H₆⁵⁺ as a regular hexagon: a two-sided bound from Temple's inequality, with the next level bounded by Sturmians

An electron moves around these fixed nuclei, with positions (x, y, z) in bohr:
  1: charge 1 at (0.6, 0, 0)
  2: charge 1 at (0.3, 0.52, 0)
  3: charge 1 at (−0.3, 0.52, 0)
  4: charge 1 at (−0.6, 0, 0)
  5: charge 1 at (−0.3, −0.52, 0)
  6: charge 1 at (0.3, −0.52, 0)
E is the ground-state energy. In atomic units, without the constant repulsion between the nuclei, H = −∇²/2 + V, where V is the sum over the nuclei of −(charge)/(distance from the nucleus). Write Δ for ∇².
A variational calculation with many Gaussians gives E ≈ −6.529 (computed). It guides the search, but the proof does not rely on it. The task is to bound E from both sides, without a basis set. Proved bounds are rounded outwards at each step, and the window comes from the printed bounds.

Let E₁ be the next level among states that are even in x, y and z, as the lowest one is. On these states (H − E)(H − E₁) ≥ 0, as no level lies between. For a trial state with mean ⟨H⟩ < E₁ and variance σ² = ⟨H²⟩ − ⟨H⟩², that gives
  ⟨H⟩ − σ²/(E₁ − ⟨H⟩) ≤ E ≤ ⟨H⟩ (Temple's inequality).
E₁ may be replaced by a proved lower bound that is still above ⟨H⟩, but not by a variational estimate, which is too high. So first bound E₁ from below.

Let T = (k² − ∇²)/2. By the Birman–Schwinger principle, H has as many levels below −k²/2 as −kT⁻¹V has eigenvalues above k. For one nucleus of charge Z, that operator's eigenvalues are Z/n, and its eigenfunctions are the Sturmians of shell n, which are hydrogen-like orbitals that all have the exponent k. Keep the shells n ≤ N on each nucleus, and raise its other eigenvalues to Z/(N + 1). In the inner product ⟨f|T|g⟩, that gives
  −kT⁻¹V ≤ C + F,
where the number C is the sum of Z/(N + 1) over the nuclei, and F is the sum of Z(1/n − 1/(N + 1)) times the projection on each shell that is kept. F has finite rank, so its eigenvalues are those of a small matrix of the Sturmians' overlaps. These are polynomials times exponentials, such as (1 + kR) exp(−kR) for two 1s Sturmians a distance R apart. If C plus F's second largest eigenvalue on these states is at most k, then E₁ ≥ −k²/2. Here are the smallest such k, rounded up, as shells are added:
  N | size of the matrix | C | k | F's two largest eigenvalues | −k²/2, rounded down
  1 | 2 | 3.000 | 3.27 | 1.112, 0.267 | −5.4
  2 | 7 | 2.000 | 2.45 | 2.307, 0.442 | −3.1
  3 | 17 | 1.500 | 2.3 | 2.887, 0.799 | −2.7
At k = 2.3, the condition was verified in interval arithmetic, which proves E₁ ≥ −2.7.

Terms that are alike share a coefficient, and are written as sums:
  Σ is over all the nuclei
  Σ_K is over the pairs (1, 2), (1, 6), (2, 3), (3, 4), (4, 5) and (5, 6), 0.60 apart
  Σ_L is over the pairs (1, 4), (2, 5) and (3, 6), 1.2 apart
Inside a sum, a is the electron's distance from the first nucleus and b from the second. So |∇a| = 1 and Δa = 2/a, and c = ∇a·∇b is the cosine of the angle between the directions to the two nuclei. Also r² = x² + y² + z².

Now take ψ = P, with P a combination of Slater-like functions, so that Hψ = VP − ΔP/2. The variance is the mean square of Hψ/ψ − ⟨H⟩, the deviation of the local energy. The tables of regions show where that is large, but do not steer the search. Each round scans a fixed list of functions, with exponents and constants sized from the variational calculation, skipping any that are nearly combinations of those in use. Of the candidates that do not raise ⟨H⟩ too far, it keeps the one that gives the least σ². The others shown are sampled afterwards, favouring a low σ² or ⟨H⟩ but leaving out near-ties with the one kept. These rounds are only computed, and the last state is then treated rigorously.

Using the computed E, draw an exponent at random near 0.9√(−2E), and round it. Start with equal orbitals on all the nuclei, P = Σ(exp(−3.2a)).
Then ⟨H⟩ ≈ −6.3 and σ² ≈ 11. Temple's correction is about 11/3.6 ≈ 3.1.

Round 1. The variance comes from these regions:
  region | probability | share of σ² | mean deviation there
  within 0.2 of a nucleus | 12% | 85% | 5
  in between | 85% | 15% | −0.7
  over 1 from every nucleus | 3% | under 0.5% | −0.3
Some of the candidates have these Laplacians:
  f = Σ_L(exp(−0.64a − 2.56b) + exp(−2.56a − 0.64b)), Δf = Σ_L((−1.28/a − 5.12/b + 0.4096(17 + 8c)) exp(−0.64a − 2.56b) + (−5.12/a − 1.28/b + 0.4096(17 + 8c)) exp(−2.56a − 0.64b)).
  f = Σ_K((a − b)² exp(−1.6a − 1.6b)), Δf = Σ_K((4(a − b)/a − 3.2(a − b)²/a − 4(a − b)/b − 3.2(a − b)²/b + 4(1 − c) + 5.12(1 + c)(a − b)²) exp(−1.6a − 1.6b)).
  f = Σ_L((a + b) exp(−1.6a − 1.6b)), Δf = Σ_L((2/a − 3.2(a + b)/a + 2/b − 3.2(a + b)/b − 6.4(1 + c) + 5.12(1 + c)(a + b)) exp(−1.6a − 1.6b)).
  f = exp(−3.2√(1 + r²)), Δf = (10.24r²/(1 + r²) + 3.2r²/((1 + r²)√(1 + r²)) − 9.6/√(1 + r²)) exp(−3.2√(1 + r²)).
  f = Σ(exp(−6a)), Δf = Σ((36 − 12/a) exp(−6a)).
  f = Σ_L((a − b)² exp(−1.6a − 1.6b)), Δf = Σ_L((4(a − b)/a − 3.2(a − b)²/a − 4(a − b)/b − 3.2(a − b)²/b + 4(1 − c) + 5.12(1 + c)(a − b)²) exp(−1.6a − 1.6b)).
With the coefficients that minimize σ² for each of the 58 candidates, the results include:
  function | its coefficient | ⟨H⟩ | σ²
  Σ_L(exp(−0.64a − 2.56b) + exp(−2.56a − 0.64b)) | −5.4 | −6.517 | 0.135
  Σ_K((a − b)² exp(−1.6a − 1.6b)) | −1.7 | −6.498 | 0.459
  Σ_L((a + b) exp(−1.6a − 1.6b)) | 4.7 | −6.407 | 0.673
  exp(−3.2√(1 + r²)) | 54 | −6.482 | 0.387
  Σ(exp(−6a)) | −0.43 | −6.403 | 1.24
  Σ_L((a − b)² exp(−1.6a − 1.6b)) | −3.1 | −6.465 | 1.71
Keep Σ_L(exp(−0.64a − 2.56b) + exp(−2.56a − 0.64b)). Rounded, P = Σ(exp(−3.2a)) − 5.4 Σ_L(exp(−0.64a − 2.56b) + exp(−2.56a − 0.64b)).
Then ⟨H⟩ ≈ −6.517 and σ² ≈ 0.14. Temple's correction is about 0.14/3.8 ≈ 0.037.

Round 2. The variance comes from these regions:
  region | probability | share of σ² | mean deviation there
  within 0.2 of a nucleus | 9% | 26% | 0.2
  in between | 88% | 74% | −0.02
  over 1 from every nucleus | 3% | under 0.5% | 0.11
Some of the candidates have these Laplacians:
  f = Σ(a³ exp(−3.2a)), Δf = Σ((12a − 25.6a² + 10.24a³) exp(−3.2a)).
  f = Σ_K(ab exp(−3a − 3b)), Δf = Σ_K((2a/b + 2b/a − 6a(2 + c) − 6b(2 + c) + 2c + 18ab(1 + c)) exp(−3a − 3b)).
  f = Σ_L(exp(−3a − 3b)), Δf = Σ_L((−6/a − 6/b + 18 + 18c) exp(−3a − 3b)).
  f = exp(−6√(1 + r²)), Δf = (36r²/(1 + r²) + 6r²/((1 + r²)√(1 + r²)) − 18/√(1 + r²)) exp(−6√(1 + r²)).
  f = Σ_K(ab exp(−1.6a − 1.6b)), Δf = Σ_K((2a/b + 2b/a − 3.2a(2 + c) − 3.2b(2 + c) + 2c + 5.12ab(1 + c)) exp(−1.6a − 1.6b)).
With the coefficients that minimize σ² for each of the 55 candidates, the results include:
  function | its coefficient | ⟨H⟩ | σ²
  Σ(a³ exp(−3.2a)) | −0.085 | −6.5180 | 0.132
  Σ_K(ab exp(−3a − 3b)) | −31 | −6.5274 | 0.0134
  Σ_L(exp(−3a − 3b)) | 6.9 | −6.5263 | 0.0249
  exp(−6√(1 + r²)) | 200 | −6.5235 | 0.0901
  Σ(exp(−6a)) | 12 | −6.5277 | 0.0251
  Σ_K(ab exp(−1.6a − 1.6b)) | −0.47 | −6.5200 | 0.103
Keep Σ_K(ab exp(−3a − 3b)). Rounded, P = Σ(exp(−3.2a)) − 21 Σ_L(exp(−0.64a − 2.56b) + exp(−2.56a − 0.64b)) − 31 Σ_K(ab exp(−3a − 3b)).
Then ⟨H⟩ ≈ −6.5273 and σ² ≈ 0.014. Temple's correction is about 0.014/3.8 ≈ 0.0037.
One more round finds a smaller σ², but it is below the search's preset floor on σ², so that state is not kept, and the search stops.

For the last state kept, integration with interval arithmetic on boxes, with separate bounds at the nuclei and far away, gives −6.52763 ≤ ⟨H⟩ ≤ −6.52704 and σ² ≤ 0.0138. Temple's correction is at most 0.0138/3.82 ≤ 0.00362, which proves −6.53125 ≤ E ≤ −6.52704, a window of 0.0042.